Be³⁺ in a trap and in an electric field of 0.25, m = 2: a short moment bootstrap, with its complete proof

An electron moves at distance r from a nucleus of charge 4 fixed at the origin. A harmonic trap of frequency 0.5 is centred on the origin. An electric field of 0.25 is parallel to z. E is the lowest level with angular momentum 2 about the z axis. In atomic units
  H = −∇²/2 + V, with V = −4/r + z/4 + r²/8.
A large variational calculation gives a computed E, which guides the searches but is not used in the proofs. The task is to bound E from both sides without a basis set, by a proof that can be checked by hand.

The configurations are |z| ≤ r. The lowest state is unique and has no nodes beyond those that its symmetry forces, so it is χ times a function of r and z, where χ = (x + iy)². As ∇²χ = 0, ∇²(χf) = χΔf, where Δf = ∇²f + 2∇χ·∇f/χ. Then
  |∇r|² = 1, |∇z|² = 1, ∇r·∇z = z/r, Δr = 6/r, Δz = 0.

Let ψ be the lowest state, ⟨X⟩ the mean of X with weight |ψ|², and g = ∇ ln(ψ/χ). For any function f, ⟨f(H − E)⟩ = 0, which after integrating by parts reads
  ⟨f|g|²/2 + f(V − E) − Δf/4⟩ = 0.
For any vector field Y, integrating by parts gives
  ⟨Y·g + div Y/2⟩ = 0,
where div includes the weight |χ|², so that div(h∇v) = ∇h·∇v + hΔv. Here Y and ∇f must stay bounded near the charges, have no jumps, and grow at most like a power, so that no boundary term is left. The bootstrap keeps a few of these identities, forgets that they come from a wave function, and allows any probability distribution of the configuration and of g that satisfies them. The bound is the lowest energy of any allowed distribution. An identity that this distribution already satisfies can't improve it alone. One that it violates may not either, if other distributions tie with it. To prove a bound, add the identities with multipliers, so that f and Y become sums, and κ multiplies the virial theorem, ⟨|g|²/2 − V′/2⟩ = 0, where V′ is the derivative of V with respect to a dilation, which multiplies each term by its degree in length. Completing the square in g gives
  ⟨f(V − E) − κV′/2 − Δf/4 + div Y/2 − |Y|²/(2(f + κ))⟩ ≤ 0, provided that f ≥ 0 and f + κ ≥ 0.
So if the function in these brackets is nowhere negative with E₀ in place of E, then (E − E₀)⟨f⟩ ≥ 0, and E ≥ E₀. “Proved” means that this was verified rigorously for all configurations by Bernstein subdivision. Proved bounds are rounded outwards. Limits are for ε → 0⁺, and a vanishing probability can still add to a mean that is large there. The distributions are rounded, so they meet even the kept identities only to within about 3% of their terms.

Each round scans a list of 18 simple identities for single additions, taking each f with its matching Y. It also looks for groups, by adding all the identities up to some degree and, if they gain, dropping the least useful in turn. It sets aside additions that gain too little, are numerically doubtful, or would bring more than 6 new identities or 12 in all. Of the rest it keeps the one with the largest estimate of ln(old gap/new gap)/(n + 1), even if another has a better bound. Here n is the number of identities added, and the gap is to the computed E. Any other additions shown are picked afterwards, and only if their bounds are worse and don't nearly tie. The tests on the distributions also come afterwards, and play no part in the choice.

Start with (1) and (2):
  (1) f = 1: ⟨|g|²⟩/2 − 4⟨1/r⟩ + ⟨z⟩/4 + ⟨r²⟩/8 − E = 0.
  (2) Y = ∇r: ⟨∇r·g⟩ + 3⟨1/r⟩ = 0.
With f = 1 and Y = 1.6∇r, E ≥ −0.89 is proved.
The allowed distribution with the lowest energy is about this one (computed), which no wave function has:
  probability 1 at r = 1.88, z = −1.88 (along −z), with g = −1.6∇r

Round 1. Some of the candidate identities, tested on this distribution with E = −0.89:
  (3) Y = z∇z: ⟨z∇z·g⟩ + 1/2 = 0.
    Here the left side is −3.01 + 0.50 ≈ −2.51.
  (4) f = z: ⟨z|g|²⟩/2 − 4⟨z/r⟩ + ⟨z²⟩/4 + ⟨r²z⟩/8 − E⟨z⟩ = 0.
    Here the left side is −2.41 + 4.00 + 0.88 − 0.83 − 1.67 ≈ −0.03.
  (5) Y = z∇r: ⟨z∇r·g⟩ + 7⟨z/r⟩/2 = 0.
    Here the left side is 3.01 − 3.50 ≈ −0.49.
  (6) Y = r∇z: ⟨r∇z·g⟩ + ⟨z/r⟩/2 = 0.
    Here the left side is 3.01 − 0.50 ≈ 2.51.
  (7) f = r: ⟨r|g|²⟩/2 − 3⟨1/r⟩/2 − 4 + ⟨rz⟩/4 + ⟨r³⟩/8 − E⟨r⟩ = 0.
    Here the left side is 2.41 − 0.80 − 4.00 − 0.88 + 0.83 + 1.67 ≈ −0.77.
  (8) Y = r∇r: ⟨r∇r·g⟩ + 7/2 = 0.
    Here the left side is −3.01 + 3.50 ≈ 0.49.
Adding identities to those kept so far would give (computed):
  (3): E ≥ −0.62
  (4) and (5): E ≥ −0.82
  (6): E ≥ −0.48
  (7) and (8): E ≥ −0.81
Keep (6). The optimum is near f = 1 and Y = 1.76∇r + 0.169r∇z.
The search goes on, and adds identities in four more rounds. A short proof is then sought for each round in turn, from the last back, and this is the latest round that gives one. The best bound proved along the way, by Bernstein subdivision, is E ≥ −0.31269, with f = 1 + 0.22r + 0.008z + 0.00026r², Y = (1.517 + 0.438r + 0.06z + 0.113r²)∇r + (0.167 + 0.1198r − 0.006z)∇z and κ = 0.09.

For a short proof, settle for E₀ = −0.5. Try larger and larger scales for the multipliers, rounding them to whole numbers one at a time and optimizing the rest again. The shortest proof found has f = 12 and Y = 21∇r + 2r∇z. Then
  Δf = 0
  div Y = 126/r + 2z/r
  |Y|² = 441 + 84z + 4r²
  U = f(V − E₀) − Δf/4 + div Y/2 = 15/r + 6 + z/r + 3z + 1.5r²
No term of f is negative, so it remains to show that 2fU ≥ |Y|². Multiply by D = r, which is positive:
  2DU = 30 + 12r + 2z + 6rz + 3r³
  D|Y|² = 441r + 84rz + 4r³
  N = D(2fU − |Y|²) = 360 − 297r + 24z − 12rz + 32r³
Put z = r − 2rv, with r ≥ 0 and 0 ≤ v ≤ 1. Then
  N = 360 − 273r − 12r² − 48rv + 32r³ + 24r²v
    Its terms come closest to cancelling near r = 1.7, v = 1, so try simple squares, including some that are small there, and choose among them by linear programming:
    = (29 + 16r)(7 − 4r)²/8 + 42(1 − v)(2 − r)² + 29v(5 − 3r)²/4 + 14(1 − v) + 3/8 + 3v/4 + 3rv/2 + 3r²v/4
In the final forms, every term is a product of squares and of factors that are nonnegative in the allowed ranges, so N ≥ 0 everywhere, and E ≥ −0.5.

For an upper bound, try ψ = χP exp(−S), with S = αr and P a polynomial. With the parameters optimized (computed), a constant polynomial gives −0.244.
For one more term in it, eight candidates are tried. The best, and a few of those that do clearly worse, would give:
  r²z: −0.261
  z: −0.282
  r²: −0.273
  rz²: −0.247
Keep z.
The other seven are tried for the next term, and are listed in the same way:
  r³: −0.296
  r: −0.295
  z²: −0.282
Keep r³.

Take S = 7r/4 and P = 110 − 23z − r³. By the variational principle E ≤ ⟨WP² + |∇P|²/2⟩/⟨P²⟩, where ⟨X⟩ is now the mean of X with weight |χ|² exp(−2S). Here
  W = V + ΔS/2 − |∇S|²/2 = 5/(4r) − 49/32 + z/4 + r²/8
  P² = 12100 − 5060z + 529z² − 220r³ + 46r³z + r⁶
  |∇P|²/2 = 529/2 + 69rz + 9r⁴/2
Averaged over directions with weight |χ|², z → 0, z² → r²/7 and z³ → 0. The radial integral has the weight r⁶, with r from 0 to ∞. Every integrand is then a polynomial times an exponential, and ∫rⁿ exp(−kr) = n!/kⁿ⁺¹.
With the exact means, ⟨P²⟩ ≈ 10220 and ⟨WP² + |∇P|²/2⟩ ≈ −3001, which proves E ≤ −0.293.

Together, −0.5 ≤ E ≤ −0.293, a window of 0.207.